Uncertainty principles compared for a quartic-plus-sextic potential in three dimensions

(a) A particle in three dimensions has H = −∇² + V with V = 4r⁶ + 4r⁴ (ħ²/2m = 1). E₀ is its lowest energy. Find which inequalities for the kinetic energy T bound E₀, and how well.
(b) E₀ is its lowest energy with angular momentum ℓ = 1. The rest is as in (a).
(c) E₀ is its lowest energy with angular momentum ℓ = 2. The rest is as in (a).

Bounds are rounded outwards (lower ones down, upper ones up). Gaps and percentages come from the rounded numbers as printed.

(a) The ground state has no node, so work among radial states. Here ∇²ψ = ψ″ + 2ψ′/r, with weight r².

The radial field r^q has divergence (q + 2)r^(q − 1), so Cauchy–Schwarz gives 4T⟨r^(2q)⟩ ≥ (q + 2)²⟨r^(q − 1)⟩². The power means ⟨r^k⟩^(1/k) grow with k.

Hardy, q = −1. T ≥ (1/4)⟨1/r²⟩, so H ≥ U = 4r⁶ + 4r⁴ + 1/(4r²), and
  r²(U − 5/4) = 4r⁸ + 4r⁶ − 5r²/4 + 1/4 = (r² − 1/4)²(4r⁴ + 6r² + 7/4) + (r² − 3/8)² ≥ 0
gives E₀ ≥ 5/4 = 1.25.

Coulomb, q = 0. With s = 1/⟨1/r⟩, T ≥ 1/s², while ⟨r⁶⟩ ≥ s⁶ and ⟨r⁴⟩ ≥ s⁴. So ⟨H⟩ ≥ F = 4s⁶ + 4s⁴ + 1/s², and
  s²(F − 27/8) = 4s⁸ + 4s⁶ − 27s²/8 + 1 = 4(s⁴ + s²/2 − 2/5)² + (11/5)(s² − 71/176)² + 139/70400 ≥ 0
gives E₀ ≥ 27/8 = 3.375.

Heisenberg, q = 1. With s = √⟨r²⟩, T ≥ 9/(4s²), while ⟨r⁶⟩ ≥ s⁶ and ⟨r⁴⟩ ≥ s⁴. So ⟨H⟩ ≥ F = 4s⁶ + 4s⁴ + 9/(4s²), and
  s²(F − 89/15) = 4s⁸ + 4s⁶ − 89s²/15 + 9/4 = s²(s² − 1/2)²(4s² + 8) + 7(s² − 17/30)² + 1/450 ≥ 0
gives E₀ ≥ 89/15 > 5.933.

Upper bound. The mean energy of any trial state is at least E₀. The state ψ = e^(−ar²/2) has ⟨rⁿ⁺²⟩/⟨rⁿ⟩ = (n + 3)/(2a), and kinetic energy 3a/2. So ⟨H⟩ = 3a/2 + 105/(2a³) + 15/a², which has a minimum near a = 3.65, and a = 4 gives E₀ ≤ 6 + 105/128 + 15/16 = 993/128 < 7.758.

A more flexible state does better. Take ψ = (1 + 4r²/3)φ with φ = e^(−5r²/2), so that ψ′/φ = −20r³/3 − 7r/3. Averaging over the normalized φ², ⟨rⁿ⁺²⟩/⟨rⁿ⟩ = (n + 3)/10, so ⟨r²⟩ = 3/10, ⟨r⁴⟩ = 3/20, ⟨r⁶⟩ = 21/200, ⟨r⁸⟩ = 189/2000 and ⟨r¹⁰⟩ = 2079/20000. Then
  norm = ⟨16r⁴/9 + 8r²/3 + 1⟩ = 4/15 + 4/5 + 1 = 31/15
  kinetic = ⟨400r⁶/9 + 280r⁴/9 + 49r²/9⟩ = 14/3 + 14/3 + 49/30 = 329/30
  potential = ⟨64r¹⁰/9 + 160r⁸/9 + 44r⁶/3 + 4r⁴⟩ = 462/625 + 42/25 + 77/50 + 3/5 = 5699/1250
and E₀ ≤ (329/30 + 5699/1250)/(31/15) = 29111/3875 < 7.513.

So 5.933 ≤ E₀ ≤ 7.513, a gap of 21% of the zero-point energy. Numerically (uncertified) E₀ ≈ 7.4708. On the same scale the lower bounds 1.250, 3.375 and 5.933 miss it by 83%, 55% and 21%, and the upper bounds 7.758 and 7.513 by 3.8% and 0.56%.

(b) Writing ψ = rYf(r), with Y a spherical harmonic, makes f a radial function in 5 dimensions, with ∇²f = f″ + 4f′/r and weight r⁴.

The radial field r^q has divergence (q + 4)r^(q − 1), so Cauchy–Schwarz gives 4T⟨r^(2q)⟩ ≥ (q + 4)²⟨r^(q − 1)⟩².

Hardy, q = −1. T ≥ (9/4)⟨1/r²⟩, so H ≥ U = 4r⁶ + 4r⁴ + 9/(4r²), and
  r²(U − 47/8) = 4r⁸ + 4r⁶ − 47r²/8 + 9/4 = r²(r² − 1/2)²(4r² + 8) + 7(r² − 9/16)² + 9/256 ≥ 0
gives E₀ ≥ 47/8 = 5.875.

Coulomb, q = 0. With s = 1/⟨1/r⟩, T ≥ 4/s², while ⟨r⁶⟩ ≥ s⁶ and ⟨r⁴⟩ ≥ s⁴. So ⟨H⟩ ≥ F = 4s⁶ + 4s⁴ + 4/s², and
  s²(F − 223/25) = 4s⁸ + 4s⁶ − 223s²/25 + 4 = 4(s⁴ + s²/2 − 7/10)² + (459/100)(s² − 2/3)² + s⁴/100 ≥ 0
gives E₀ ≥ 223/25 = 8.92.

Heisenberg, q = 1. With s = √⟨r²⟩, T ≥ 25/(4s²), while ⟨r⁶⟩ ≥ s⁶ and ⟨r⁴⟩ ≥ s⁴. So ⟨H⟩ ≥ F = 4s⁶ + 4s⁴ + 25/(4s²), and
  s²(F − 73/6) = 4s⁸ + 4s⁶ − 73s²/6 + 25/4 = (s² − 3/4)²(4s⁴ + 10s² + 19/4) + 8(s² − 2/3)² + 13/576 ≥ 0
gives E₀ ≥ 73/6 > 12.166.

Upper bound. The state f = e^(−ar²/2) has ⟨rⁿ⁺²⟩/⟨rⁿ⟩ = (n + 5)/(2a), and kinetic energy 5a/2. So ⟨H⟩ = 5a/2 + 315/(2a³) + 35/a², which has a minimum near a = 4.18, and a = 4 gives E₀ ≤ 10 + 315/128 + 35/16 = 1875/128 < 14.649.

A more flexible state does better. Take f = (1 + 3r²)φ with φ = e^(−3r²), so that f′/φ = −18r³. Averaging over the normalized φ², ⟨rⁿ⁺²⟩/⟨rⁿ⟩ = (n + 5)/12, so ⟨r²⟩ = 5/12, ⟨r⁴⟩ = 35/144, ⟨r⁶⟩ = 35/192, ⟨r⁸⟩ = 385/2304 and ⟨r¹⁰⟩ = 5005/27648. Then
  norm = ⟨9r⁴ + 6r² + 1⟩ = 35/16 + 5/2 + 1 = 91/16
  kinetic = ⟨324r⁶⟩ = 945/16
  potential = ⟨36r¹⁰ + 60r⁸ + 28r⁶ + 4r⁴⟩ = 5005/768 + 1925/192 + 245/48 + 35/36 = 52115/2304
and E₀ ≤ (945/16 + 52115/2304)/(91/16) = 26885/1872 < 14.362.

So 12.166 ≤ E₀ ≤ 14.362, a gap of 15% of the height above the bottom of the well. Numerically (uncertified) E₀ ≈ 14.3015. On the same scale the lower bounds 5.875, 8.920 and 12.166 miss it by 59%, 38% and 15%, and the upper bounds 14.649 and 14.362 by 2.4% and 0.42%.

(c) Writing ψ = r²Yf(r), with Y a spherical harmonic, makes f a radial function in 7 dimensions, with ∇²f = f″ + 6f′/r and weight r⁶.

The radial field r^q has divergence (q + 6)r^(q − 1), so Cauchy–Schwarz gives 4T⟨r^(2q)⟩ ≥ (q + 6)²⟨r^(q − 1)⟩².

Hardy, q = −1. T ≥ (25/4)⟨1/r²⟩, so H ≥ U = 4r⁶ + 4r⁴ + 25/(4r²), and
  r²(U − 73/6) = 4r⁸ + 4r⁶ − 73r²/6 + 25/4 = (r² − 3/4)²(4r⁴ + 10r² + 19/4) + 8(r² − 2/3)² + 13/576 ≥ 0
gives E₀ ≥ 73/6 > 12.16.

Coulomb, q = 0. With s = 1/⟨1/r⟩, T ≥ 9/s², while ⟨r⁶⟩ ≥ s⁶ and ⟨r⁴⟩ ≥ s⁴. So ⟨H⟩ ≥ F = 4s⁶ + 4s⁴ + 9/s², and
  s²(F − 63/4) = 4s⁸ + 4s⁶ − 63s²/4 + 9 = (s² − 3/4)²(4s⁴ + 10s² + 15/4) + 9(s² − 7/8)² ≥ 0
gives E₀ ≥ 63/4 = 15.75.

Heisenberg, q = 1. With s = √⟨r²⟩, T ≥ 49/(4s²), while ⟨r⁶⟩ ≥ s⁶ and ⟨r⁴⟩ ≥ s⁴. So ⟨H⟩ ≥ F = 4s⁶ + 4s⁴ + 49/(4s²), and
  s²(F − 157/8) = 4s⁸ + 4s⁶ − 157s²/8 + 49/4 = (s² − 7/8)²(4s⁴ + 536s²/49 + 16) + 3s⁶/49 + 9s⁴/112 ≥ 0
gives E₀ ≥ 157/8 > 19.62.

Upper bound. The state f = e^(−ar²/2) has ⟨rⁿ⁺²⟩/⟨rⁿ⟩ = (n + 7)/(2a), and kinetic energy 7a/2. So ⟨H⟩ = 7a/2 + 693/(2a³) + 63/a², which has a minimum near a = 4.64, and a = 5 gives E₀ ≤ 35/2 + 693/250 + 63/25 = 2849/125 < 22.80.

A more flexible state does better. Take f = (1 + 2r²)φ with φ = e^(−3r²), so that f′/φ = −12r³ − 2r. Averaging over the normalized φ², ⟨rⁿ⁺²⟩/⟨rⁿ⟩ = (n + 7)/12, so ⟨r²⟩ = 7/12, ⟨r⁴⟩ = 7/16, ⟨r⁶⟩ = 77/192, ⟨r⁸⟩ = 1001/2304 and ⟨r¹⁰⟩ = 5005/9216. Then
  norm = ⟨4r⁴ + 4r² + 1⟩ = 7/4 + 7/3 + 1 = 61/12
  kinetic = ⟨144r⁶ + 48r⁴ + 4r²⟩ = 231/4 + 21 + 7/3 = 973/12
  potential = ⟨16r¹⁰ + 32r⁸ + 20r⁶ + 4r⁴⟩ = 5005/576 + 1001/72 + 385/48 + 7/4 = 18641/576
and E₀ ≤ (973/12 + 18641/576)/(61/12) = 65345/2928 < 22.32.

So 19.62 ≤ E₀ ≤ 22.32, a gap of 12% of the height above the bottom of the well. Numerically (uncertified) E₀ ≈ 22.243. On the same scale the lower bounds 12.16, 15.75 and 19.62 miss it by 45%, 29% and 12%, and the upper bounds 22.80 and 22.32 by 2.5% and 0.35%.